Two electrons in a hard sphere of radius 6

In atomic units two electrons have H = −½∇₁² − ½∇₂² + 1/r₁₂, in the continuum ball r < 6, with ψ = 0 at its wall. Enclose E, the lowest ¹S level.

Bounds are rounded outwards (lower ones, floors and orbital energies down, and upper ones and Ritz values up). Gaps and differences come from the printed numbers.

Inside the ball 1/r₁₂ ≥ 1/12, which leaves independent electrons. Their orbitals, bounded by local energies and named as in hydrogen, put floors under the first levels. The last column is an estimate from above, from the largest basis below.
level | orbitals | their energies | floor | Ritz value
1 | 1s 1s | 0.1370, 0.1370 | 0.3573 | 0.5242
2 | 2p 2p | 0.2804, 0.2804 | 0.6441 | 0.8388
3 | 1s 2s | 0.1370, 0.5483 | 0.7686 | 0.9795
4 | 3d 3d | 0.4613, 0.4613 | 1.0059 | 1.2107
5 | 2s 2s | 0.5483, 0.5483 | 1.1799 | 1.3844
Given a floor ρ under level 2, Temple's inequality is E ≥ ⟨H⟩ − variance/(ρ − ⟨H⟩) for ⟨H⟩ < ρ. Lehmann's method optimizes it, and can use any later floor that exceeds the previous level's Ritz value, as at levels 2 and 4.

Let x₁, x₂ and x₁₂ be the distances in units of the radius. Trial functions are (1 − x₁)(1 − x₂) times a polynomial Q in them.
Q = 1 has, in the unit ball, ⟨−½∇₁²⟩ = 5 and ⟨1/x₁₂⟩ = 25/14. In H these count 1/18 and 1/6 times, for both electrons. So ⟨H⟩ ≈ 0.27778 + 0.29762, and E ≤ 0.5754. With variance 0.05624, Temple subtracts 0.05624/0.0687: E ≥ −0.244, which is weaker than level 1's floor.
Q = 1 + 2x₁₂ has ⟨−½∇₁²⟩ = 45573/8446 and ⟨1/x₁₂⟩ = 11911/8446. So ⟨H⟩ ≈ 0.29977 + 0.23504, and E ≤ 0.5349. With variance 0.01838, Temple subtracts 0.01838/0.1093: E ≥ 0.366.
Q = −1 + 6(x₁ + x₂) + 10x₁₂ − 9(x₁² + x₂²) + 6x₁x₂ − 3(x₁x₁₂ + x₂x₁₂) + 2x₁₂² has ⟨−½∇₁²⟩ ≈ 5.52912 and ⟨1/x₁₂⟩ ≈ 1.30830. So ⟨H⟩ ≈ 0.30717 + 0.21805, and E ≤ 0.5253. With variance 0.003735, Temple subtracts 0.003735/0.1189: E ≥ 0.4938.

All Q up to a given degree, with gaps relative to ⟨1/r₁₂⟩ ≈ 0.218:
degree | functions | level whose floor is used | Lehmann lower | Ritz upper | relative gap | seconds, given the integrals
0 | 1 | 2 | −0.25 | 0.576 | 3.8 | 0.007
1 | 3 | 2 | 0.36 | 0.5329 | 0.79 | 0.007
2 | 7 | 2 | 0.509 | 0.52512 | 0.074 | 0.006
3 | 13 | 2 | 0.5228 | 0.524201 | 0.0064 | 0.01
4 | 22 | 4 | 0.524100 | 0.5241589 | 2.7e-4 | 0.01
5 | 34 | 4 | 0.5241526 | 0.52415432 | 7.9e-6 | 0.01
7 | 70 | 4 | 0.524154159 | 0.5241541919 | 1.5e-7 | 0.02
9 | 125 | 4 | 0.5241541860 | 0.5241541909 | 2.2e-8 | 0.03
11 | 203 | 4 | 0.5241541895 | 0.5241541908 | 6.0e-9 | 0.05
The first of these printed bounds to beat the floor 0.3573 is at degree 1.

At degree 5, keeping only some powers of x₁₂, with the best Ritz value standing for E:
powers | functions | Lehmann | Ritz | E − Lehmann | Ritz − E
0 only | 12 | 0.19 | 0.558 | 0.33 | 0.034
0, 2, 4 | 20 | 0.513 | 0.52462 | 0.011 | 4.7e-4
0, 1 | 21 | 0.5217 | 0.52450 | 0.0025 | 3.5e-4

The best function's kinetic energy is 0.3065 (uncertified). As the radius varies:
radius | lower | upper
3.6 | 1.202965 | 1.202966
4.8 | 0.749504 | 0.749505
6 | 0.524154 | 0.524155
7.2 | 0.393660 | 0.393661